When do the charges 1 and −1 bind the state (0,0,3)?

An electron in ℝ³ has H = −½Δ − 1/r_A + 1/r_B in atomic units, with A and B fixed R apart. In ξ = (r_A+r_B)/R and η = (r_B−r_A)/R, that state has axial angular momentum m = 3, no node in ξ and no node in η. We enclose the critical distance R* beyond which its energy E is negative.

Bounds are rounded outwards (lower ones down, upper ones up). Gaps and percentages come from the printed bounds, and the last table's shares are rounded down.

Far apart it is A's n = 4 parabolic state with n₁ = 0 and n₂ = 0, and E ≈ −1/32 + 1/R, whose first two terms cancel at R = 32. By scaling, a level once bound stays so as R grows. At zero energy, 2r_Ar_B·H splits into X = −∂(ξ²−1)∂ + 9/(ξ²−1) and Y = −∂(1−η²)∂ + 9/(1−η²) − 2Rη. X is the hyperbolic plane's Laplacian, with the spectrum [¼, ∞). So there are infinitely many levels with no η node if Y's lowest eigenvalue β is under −¼, and none otherwise.
On series Σ (2l+1)uₗPₗ⁽³⁾(η) of associated Legendre functions, Y has the form Σ C(l+3,6)[(2l+1)(l²+l−2R)uₗ² + 2R(l+4)(uₗ−uₗ₊₁)²], C being a binomial. Dropping squares lowers every eigenvalue, setting coefficients to zero raises it, and the negative pivots of Gaussian elimination count a form's negative eigenvalues. Forms are shown rounded, but their pivots come from the exact ones.

Take R = 17.5, and drop the squares that reach l ≥ 9. Y + 0.25 leaves a tail ≥ 55.2 and this matrix:
l | diagonal | to l+1 | pivot
3 | 85.75 | −245 | 85.8
4 | 1276 | −1960 | 576
5 | 9317 | −8820 | 2645
6 | 46137 | −29400 | 16722
7 | 177188 | −80850 | 125498
8 | 373412 | – | 321325
With no negative pivot, β ≥ −0.25, so R* ≥ 17.5.

Take R = 18, and zero the coefficients with l ≥ 9. Y + 0.25 leaves this matrix:
l | diagonal | to l+1 | pivot
3 | 85.75 | −252 | 85.8
4 | 1276 | −2016 | 535
5 | 9317 | −9072 | 1723
6 | 46137 | −30240 | −1635
7 | 177188 | −83160 | 736520
8 | 567452 | – | 558062
With one negative pivot, β < −0.25, so R* < 18.

With R tuned, longer cuts close in on R*:
Legendre terms | R* ≥ | R* < | gap/R* | time
2 | 9.5 | 23.7 | 79% | 1 ms
4 | 16.6 | 18.0 | 7.8% | 2 ms
6 | 17.8577 | 17.8628 | 0.029% | 2 ms
8 | 17.8623245 | 17.8623283 | 2.1×10⁻⁵% | 2 ms
The estimate 32 was 79% too large. Only the dipole moment matters, so for any pair ±q its critical value is between 45.40 and 45.41 debye, at 2.541746 debye to the atomic unit.

Past 17.9, separation at E < 0 encloses the energy:
R | E | share of −1/32, at least | large-R series
20 | [−9.05×10⁻⁵, −9.04×10⁻⁵] | 0.28% | 0.0188
23 | [−0.000842, −0.000841] | 2.6% | 0.0122
29 | [−0.00361, −0.00360] | 11% | 0.00323
36 | [−0.00710, −0.00709] | 22% | −0.00347
54 | [−0.0138, −0.0137] | 43% | −0.0127
89 | [−0.0203, −0.0202] | 64% | −0.0200